Ising model on the breathing kagome lattice, with J₁, J₂, J₃, W₁, W₂ and h

The infinite breathing kagome lattice has sites (0,0), (2,0), (0,2), repeated with periods (5,0) and (0,5), with metric R² = x² + xy + y². Each site has a spin σ = ±1, and H = Σ J σᵢσⱼ + Σ W σᵢσⱼσₖ − Σ h σᵢ, counting each pair once, with couplings labelled by symmetry class. W₁ acts on every image of the equilateral triangle (0,0), (2,0), (0,2) (1/3 per site). W₂ acts on every image of the equilateral triangle (0,−3), (−3,0), (0,0) (1/3 per site).

class | R² | example | pairs per site
1 | 4 | (0,0) to (2,0) | 1
2 | 9 | (−3,0) to (0,0) | 1
3 | 19 | (−3,0) to (0,2) | 2

Bound the ground-state energy per site, E₀, for (J₁, J₂, J₃, W₁, W₂, h) = (12, 4, −2, −2, −3, 1), (4, −1, 1, −1, 1, 1) and (4, −1, 1, 1, −1, 1).

With spatial averages M = ⟨σ⟩, C = ⟨σᵢσⱼ⟩ and T = ⟨σᵢσⱼσₖ⟩, the energy per site is E = J₁C₁ + J₂C₂ + 2J₃C₃ + (1/3)W₁T₁ + (1/3)W₂T₂ − hM. An inequality that holds in every state of a small cluster can be averaged over all the cluster's symmetry images. That makes it a linear constraint on these moments in any configuration, periodic or not. Below, a, b, c, … are the values on a cluster's sites, in order, and brackets give the classes of their pairs. Each step adds a constraint that the last optimum violates, and minimizes E again. The steps were picked from a wider search, with the final certificate known.

For (12, 4, −2, −2, −3, 1), E = −M + 12C₁ + 4C₂ − 4C₃ − (2/3)T₁ − T₂. Term by term, E ≥ −68/3 at the moments (M, C₁, C₂, C₃, T₁, T₂) = (1, −1, −1, 1, 1, 1).
On the pair a (0,0), b (2,0) [in class 1], L₁ = ⟨(1−a)(1−b)⟩ = 1 − 2M + C₁ ≥ 0. It was −2 at the last optimum; now linear programming gives E ≥ −65/3 at (0, −1, −1, 1, 1, 1).
On the equilateral triangle a (0,0), b (2,0), c (0,2) [all pairs in class 1], ⟨(a+b+c)²⟩ = 3 + 6C₁ ≥ 1, as the sum is odd, so L₂ = 1 + 3C₁ ≥ 0. It was −2; now E ≥ −14 at (1/3, −1/3, −1, 1, 1, 1).
On (−3,0), (0,0), (0,2) [bc in class 1; ab in 2; ac in 3], (a+b−c)² ≥ 1 gives L₃ = 1 − C₁ + C₂ − C₃ ≥ 0. It was −2/3; now E ≥ −34/3 at (1/3, −1/3, −1, 1/3, 1, 1).
On (0,−3), (−3,0), (0,0) [all pairs in class 2], (a+b+c)² ≥ 1 gives L₄ = 1 + 3C₂ ≥ 0. It was −2, but (1/3, −1/3, −1/3, 1, 1, 1) still reaches −34/3.
On (0,−3), (−3,0), (0,0) [all pairs in class 2; abc in T₂], L₅ = ⟨(1−a)(1−b)(1−c)⟩ = 1 − 3M + 3C₂ − T₂ ≥ 0. It was −2; now E ≥ −32/3 at (−1/3, −1/3, −1/3, 1, 1, 1).
The certificate is E + 32/3 = 4L₂ + L₄ + (1/3)L₅ + 4(1 − C₃) + (2/3)(1 − T₁) + (2/3)(1 − T₂), in which no term is negative. From above, a search of periodic cells suggests σ = +1 only where x − y ≡ 0, 7, 8 mod 15 (9-site cell). Per cell 6 of 9, 6 of 9 and 0 of 18 pairs are antiparallel, which matches the optimum, so E₀ = −32/3.
Relative to the ordering energy (a uniformly random configuration’s energy minus this one’s), 32/3, the gap went 113%, 103%, 31%, 6.3%, 6.3%, 0, and dropping one constraint reopens it to 75% (L₂) or 6.3% (L₅). Dropping just L₄ costs nothing. For general couplings the multipliers are J₁/3 on L₂, (J₂ − h)/3 on L₄, h/3 on L₅, −2J₃ on (1 − C₃), −W₁/3 on (1 − T₁) and (−W₂ − h)/3 on (1 − T₂). Varying h alone, the proof holds for 0 ≤ h ≤ 3.

For (4, −1, 1, −1, 1, 1), E = −M + 4C₁ − C₂ + 2C₃ − (1/3)T₁ + (1/3)T₂. With L₁ to L₅, E ≥ −16/3 at (1/3, −1/3, 1, −1, 1, −1).
On (5,0), (0,2), (2,5) [all pairs in class 3], (a+b+c)² ≥ 1 gives L₆ = 1 + 3C₃ ≥ 0. It was −2; now E ≥ −4 at (1/3, −1/3, 1, −1/3, 1, −1).
On (0,0), (2,0), (0,2) [all pairs in class 1; abc in T₁], L₇ = ⟨(1−a)(1−b)(1−c)⟩ = 1 − 3M + 3C₁ − T₁ ≥ 0. It was −2; now E ≥ −10/3 at (1/3, −1/3, 1, −1/3, −1, −1).
On (0,−3), (−3,0), (0,0), add these lines, whose means follow the arrows:
  −(a + b + c) → −3M
  −(ab + ac + bc) → −3C₂
  3abc → 3T₂
Over 2³ states the least sum is −3, so L₈ = 1 − M − C₂ + T₂ ≥ 0. It was −4/3; now E ≥ −28/9 at (−1/3, −1/3, 1, −1/3, 1, −1/3).
The certificate is E + 28/9 = (10/9)L₂ + (2/3)L₆ + (2/9)L₇ + (1/3)L₈ + (2/3)(1 − C₂) + (1/9)(1 − T₁). Take σ = +1 only where x − y ≡ 0 mod 3 (9-site cell). Per cell 6 of 9, 0 of 9 and 12 of 18 pairs are antiparallel, which matches the optimum, so E₀ = −28/9.
Relative to the ordering energy, 28/9, the gap went 71%, 29%, 7.1%, 0, and dropping one constraint reopens it to 71% (L₂), 43% (L₆), 14% (L₇) or 7.1% (L₈). As M = −1/3 + (1/3)L₂ − (1/3)L₇ + (1/3)(1 − T₁), any configuration within ε of E₀ has −1/3 − (3/2)ε ≤ M ≤ −1/3 + 3ε.

For (4, −1, 1, 1, −1, 1), E = −M + 4C₁ − C₂ + 2C₃ + (1/3)T₁ − (1/3)T₂. With L₁ to L₈, E ≥ −4 at (1/3, −1/3, 1, −1/3, −1, 1).
On the sites of L₈, add:
  a + b + c → 3M
  −(ab + ac + bc) → −3C₂
  −3abc → −3T₂
Over 2³ states the least sum is −3, so L₉ = 1 + M − C₂ − T₂ ≥ 0. It was −2/3; now E ≥ −34/9 at (1/3, −1/3, 1, −1/3, −1, 1/3).
The certificate is E + 34/9 = (2/3)L₁ + (10/9)L₂ + (2/3)L₆ + (1/3)L₉ + (2/3)(1 − C₂) + (1/3)(1 + T₁). Take σ = −1 only where x − y ≡ 0 mod 3 (9-site cell). Per cell 6 of 9, 0 of 9 and 12 of 18 pairs are antiparallel, which matches the optimum, so E₀ = −34/9.
Relative to the ordering energy, 34/9, the gap went 5.9%, 0, and dropping one constraint reopens it to 47% (L₂), 35% (L₆) or 5.9% (L₉). Dropping just L₁ costs nothing. The simpler choice of σ = −1 only where x ≡ 2 mod 5 (3-site cell) has moments (1/3, −1/3, −1/3, −1/3, −1, −1), so the certificate's nonzero terms are L₉ = 8/3 and 1 − C₂ = 4/3, and it lies (1/3)·(8/3) + (2/3)·(4/3) = 16/9 above the lower bound.

The searches whose results were kept took 0.5 s.